Two-electron density-matrix bounds for singlet CuB, (10e, 8o)

The bond length is set to 1.91 Å. H is the Coulomb Hamiltonian of 10 electrons in the 8 natural orbitals of a ¹A₁ CASSCF/cc-pVTZ solution, with 12 inner orbitals (8 a₁, 2 b₁, 2 b₂) kept full. This finite model is defined by its integrals in double precision, and its lower bounds say nothing about the continuum.

Orbitals (C2v labels; main atomic weights; outer means beyond the valence shells):
1 (a₂): Cu 3dδ
2 (a₁): σ; B 2p 39%, Cu 4s 31%
3 (b₁), 4 (b₂): Cu 3dπ
5 (a₁): Cu 3dσ
6 (a₁): partly outer Cu dσ
7 (b₁), 8 (b₂): outer Cu dπ

The determinant Φ with occupations |22222000⟩ lies at −1663.4804 hartree. E is H's lowest singlet eigenvalue, in millihartree (mEh) from there, and −E will be called the correlation energy. How closely does each positivity condition bound E, and what does it forbid?

Energy bounds are rounded outwards (lower ones down, upper ones up). The gaps and percentages that follow come from the printed numbers, and are rounded down where marked ≥.

⟨H⟩ is linear in the one- and two-electron density matrices (the moments), so its minimum under conditions that every state obeys is a lower bound, here certified in interval arithmetic. The minimizing moments are called the optimum. With annihilators a, occupations n = a†a and their total N, ⟨B†B⟩ ≥ 0 for any linear combination B of monomials aa (D), a†a† (Q) or a†a (G). For aaa (T1) or a†aa (T2), the three-electron terms cancel in ⟨B†B + BB†⟩ ≥ 0. The moments are spin-invariant, and obey the sum rules ⟨X(N − 10)⟩ = ⟨XS_z⟩ = 0 for X = 1 or a†a. So the 10 electrons form 15 singlet and 30 triplet pairs, and the 6 holes 6 and 9. The 319 distinct moments fill blocks of these sizes.
operators | A₁ | A₂ | B₁ | B₂
D, Q, spin 0 | 13 | 7 | 8 | 8
D, Q, spin 1 | 5 | 7 | 8 | 8
G, spin 0 | 18 | 14 | 16 | 16
G, spin 1 | 18 | 14 | 16 | 16
T1, spin 1/2 | 43 | 41 | 42 | 42
T1, spin 3/2 | 11 | 17 | 14 | 14
T2, spin 1/2 | 132 | 124 | 128 | 128
T2, spin 3/2 | 54 | 58 | 56 | 56

H couples Φ by V = 336 mEh to a function with occupations |22121110⟩ that lies Δ = 2845 above it, so those two alone reach about Δ/2 − √(V² + Δ²/4) = −39. Full CI (318 ¹A₁ functions) gives a state Ψ with the leading weights |22222000⟩ 0.966, |22121110⟩ 0.0079, |22211101⟩ 0.0079, |22112011⟩ 0.0060, |22220200⟩ 0.0036, |22022020⟩ 0.0029 and occupations 2.000, 1.998, 1.979, 1.979, 1.976, 0.026, 0.022, 0.022. Ψ proves E ≤ −122.922 and is numerically exact, so a lower bound's gap to that is its own slack. Among cheaper upper bounds, CISD (41 functions) gives −116.1, CISDT (124 functions) gives −119.1 and CISDTQ (244 functions) gives −122.59.

In the ladder, Pauli caps each spin orbital at one electron. An eigenvalue is the least value of a condition's mean square over B with coefficients of norm 1, and the last column has those below −10⁻⁵ of the next two conditions, at each optimum.
conditions | E ≥ | gap | gap over −E | seconds | eigenvalues
D | −7288 | 7165.078 | 5829% | 0.04 | Q −4.0, G −13
D+Pauli | −5123 | 5000.078 | 4068% | 0.05 | Q −1.0, G −5.7
DQ | −741 | 618.078 | 503% | 0.07 | G −0.91, T1 −0.18
DG | −135.77 | 12.848 | 10% | 0.1 | Q −0.019, T1 −0.0095
DQG | −125.70 | 2.778 | 2.3% | 0.1 | T1 −0.0017, T2 −0.0023
DQG+T1 | −125.21 | 2.288 | 1.9% | 0.3 | T2 −0.00066
DQG+T2 | −123.221 | 0.299 | 0.24% | 1.8 | –
DQG+T1+T2 | −123.221 | 0.299 | 0.24% | 1.9 | –

D alone lets orbital 2 [σ] hold 4.86 electrons, and Pauli closes 30% of the D gap.

The D+Pauli optimum violates Q, for example on orbital 2 [σ]. For B = a†₂↑a†₂↓, B†B = (1−n₂↑)(1−n₂↓) = 1 − n₂↑ − n₂↓ + n₂↑n₂↓ has the mean 0.001 in Ψ, but −0.994 in that optimum. In all, Q closes 88% of the D+Pauli gap. Imposing this inequality alone gives E ≥ −4560, or 13% of the gain from Q.

The DQ optimum violates G, for example on orbitals 3 [Cu 3dπ], 5 [Cu 3dσ], 6 [partly outer Cu dσ] and 7 [outer Cu dπ]. Take B₁ = a†₇↑a₃↑, B₂ = a†₆↓a₅↓ and B₃ = a†₅↑a₆↑.
rounded mean of | Ψ | DQ
B₁†B₁ = n₃↑(1−n₇↑) = n₃↑ − n₃↑n₇↑ | 0.989 | 0.920
B₂†B₂ = n₅↓(1−n₆↓) = n₅↓ − n₅↓n₆↓ | 0.987 | 0.918
B₃†B₃ = (1−n₅↑)n₆↑ = n₆↑ − n₅↑n₆↑ | 0.012 | 0.080
B₁†B₂ = a†₃↑a₇↑a†₆↓a₅↓ = −a†₃↑a†₆↓a₇↑a₅↓ | 0.008 | 0.003
B₁†B₃ = a†₃↑a₇↑a†₅↑a₆↑ = −a†₃↑a†₅↑a₇↑a₆↑ | −0.042 | −0.264
B₂†B₃ = a†₅↓a₆↓a†₅↑a₆↑ = a†₅↑a†₅↓a₆↓a₆↑ | −0.061 | −0.266
For B = B₁ + B₂ + 3B₃, the last column gives ⟨B†B⟩ = 0.920 + 0.918 + 9×0.080 + 2×0.003 − 6×0.264 − 6×0.266 = −0.616, against 1.482 in Ψ. In all, G closes 99.6% of the DQ gap. Imposing this 3×3 block alone gives E ≥ −710, or 5.0% of the gain from G. All of G on these 4 orbitals gives E ≥ −511, or 37% of that gain.

The DG optimum violates Q, for example on orbitals 2 [σ], 5 [Cu 3dσ] and 6 [partly outer Cu dσ]. Take B₁ = a†₆↑a†₆↓, B₂ = a†₅↑a†₅↓ and B₃ = a†₂↑a†₂↓.
rounded mean of | Ψ | DG
B₁†B₁ = (1−n₆↑)(1−n₆↓) = 1 − n₆↑ − n₆↓ + n₆↑n₆↓ | 0.9788 | 0.9793
B₂†B₂ = (1−n₅↑)(1−n₅↓) = 1 − n₅↑ − n₅↓ + n₅↑n₅↓ | 0.0041 | 0.0033
B₃†B₃ = (1−n₂↑)(1−n₂↓) = 1 − n₂↑ − n₂↓ + n₂↑n₂↓ | 0.0012 | 0.0021
B₁†B₂ = a₆↓a₆↑a†₅↑a†₅↓ = a†₅↑a†₅↓a₆↓a₆↑ | −0.0611 | −0.0684
B₁†B₃ = a₆↓a₆↑a†₂↑a†₂↓ = a†₂↑a†₂↓a₆↓a₆↑ | −0.0254 | −0.0580
B₂†B₃ = a₅↓a₅↑a†₂↑a†₂↓ = a†₂↑a†₂↓a₅↓a₅↑ | 0.0017 | 0.0004
For B = B₁ + 6B₂ + 6B₃, the last column gives ⟨B†B⟩ = 0.9793 + 36×0.0033 + 36×0.0021 − 12×0.0684 − 12×0.0580 + 72×0.0004 = −0.3143, against 0.2540 in Ψ. In all, Q closes 78% of the DG gap. Imposing this 3×3 block alone gives E ≥ −135.17, or 6.0% of the gain from Q. All of Q on these 3 orbitals gives E ≥ −135.04, or 7.2% of that gain.

The DQG optimum violates T1, for example on orbitals 2 [σ], 3 [Cu 3dπ], 5 [Cu 3dσ], 6 [partly outer Cu dσ] and 7 [outer Cu dπ]. Take B₁ = a₅↑a₃↑a₂↓ and B₂ = a₇↑a₆↑a₂↓ (braces are anticommutators).
rounded mean of | Ψ | DQG
{B₁†, B₁} = n₂↓n₃↑n₅↑ + (1−n₂↓)(1−n₃↑)(1−n₅↑) = 1 − n₂↓ − n₃↑ − n₅↑ + n₂↓n₃↑ + n₂↓n₅↑ + n₃↑n₅↑ | 0.9781 | 0.9782
{B₂†, B₂} = n₂↓n₆↑n₇↑ + (1−n₂↓)(1−n₆↑)(1−n₇↑) | 0.0023 | 0.0013
{B₁†, B₂} = [n₂↓ + (1−n₂↓)]a†₃↑a†₅↑a₇↑a₆↑ = a†₃↑a†₅↑a₇↑a₆↑ | 0.0422 | 0.0425
In the last column the cross term's size exceeds the Cauchy–Schwarz limit √(0.9782×0.0013) = 0.0357. For B = B₁ − 18B₂, ⟨B†B + BB†⟩ = 0.9782 + 324×0.0013 − 36×0.0425 = −0.1306, against 0.2041 in Ψ. In all, T1 closes 18% of the DQG gap. Imposing this 2×2 block alone gives E ≥ −125.65, or 10% of the gain from T1. All of T1 on these 5 orbitals gives E ≥ −125.53, or 35% of that gain.

The DQG optimum violates T2, for example on orbitals 2 [σ], 3, 4 [Cu 3dπ] and 7, 8 [outer Cu dπ]. Take B₁ = a†₂↓a₈↑a₇↑ and B₂ = a†₂↓a₄↑a₃↑.
rounded mean of | Ψ | DQG
{B₁†, B₁} = (1−n₂↓)n₇↑n₈↑ + n₂↓(1−n₇↑)(1−n₈↑) = n₂↓ − n₂↓n₇↑ − n₂↓n₈↑ + n₇↑n₈↑ | 0.9792 | 0.9810
{B₂†, B₂} = (1−n₂↓)n₃↑n₄↑ + n₂↓(1−n₃↑)(1−n₄↑) | 0.0027 | 0.0009
{B₁†, B₂} = [(1−n₂↓) + n₂↓]a†₇↑a†₈↑a₄↑a₃↑ = a†₇↑a†₈↑a₄↑a₃↑ | 0.0358 | 0.0363
In the last column the cross term's size exceeds the Cauchy–Schwarz limit √(0.9810×0.0009) = 0.0297. For B = B₁ − 20B₂, ⟨B†B + BB†⟩ = 0.9810 + 400×0.0009 − 40×0.0363 = −0.1110, against 0.6272 in Ψ. In all, T2 closes 89% of the DQG gap. Imposing this 2×2 block alone gives E ≥ −125.66, or 1.6% of the gain from T2. All of T2 on these 5 orbitals gives E ≥ −125.44, or 10% of that gain.

The DQG+T1 optimum violates T2, for example on orbitals 2 [σ] and 3 [Cu 3dπ]. For B = a†₂↓a₃↑a₂↑, {B†, B} = n₂↑(1−n₂↓)n₃↑ + (1−n₂↑)n₂↓(1−n₃↑) = n₂↓ − n₂↑n₂↓ + n₂↑n₃↑ − n₂↓n₃↑ has the rounded mean 0.00000 in Ψ, but −0.00008 in that optimum. In all, T2 closes 87% of the DQG+T1 gap. Imposing this inequality alone gains next to nothing. All of T2 on these 2 orbitals gains next to nothing.

The optima's moments, here and above, are uncertified. In this selection, n with no arrow counts both spins, and S is an orbital's spin.
rounded mean of | Ψ | DQG+T1+T2 | DQG+T1 | DQG | DQ
n₁ | 2.000 | 2.000 | 2.000 | 2.000 | 2.000
n₂ | 1.998 | 1.998 | 1.997 | 1.997 | 1.995
n₃, n₄ | 1.979 | 1.979 | 1.978 | 1.978 | 1.840
n₅ | 1.976 | 1.975 | 1.975 | 1.974 | 1.840
n₆ | 0.026 | 0.026 | 0.027 | 0.027 | 0.164
n₇, n₈ | 0.022 | 0.022 | 0.023 | 0.023 | 0.161
a†₆↑a†₆↓a₅↓a₅↑ | −0.061 | −0.061 | −0.064 | −0.064 | −0.266
a†₇↑a†₇↓a₃↓a₃↑ | −0.055 | −0.055 | −0.058 | −0.059 | −0.266
a†₆↑a†₆↓a₂↓a₂↑ | −0.025 | −0.025 | −0.026 | −0.029 | −0.042
S₅·S₆ | −0.012 | −0.012 | −0.012 | −0.012 | −0.005
S₃·S₇ | −0.011 | −0.010 | −0.011 | −0.010 | −0.006

So −123.221 ≤ E ≤ −122.922. CISD provably holds at least 116.1/125.70 ≥ 92.3% of the correlation energy by DQG, and 116.1/123.221 ≥ 94.2% by DQG+T1+T2.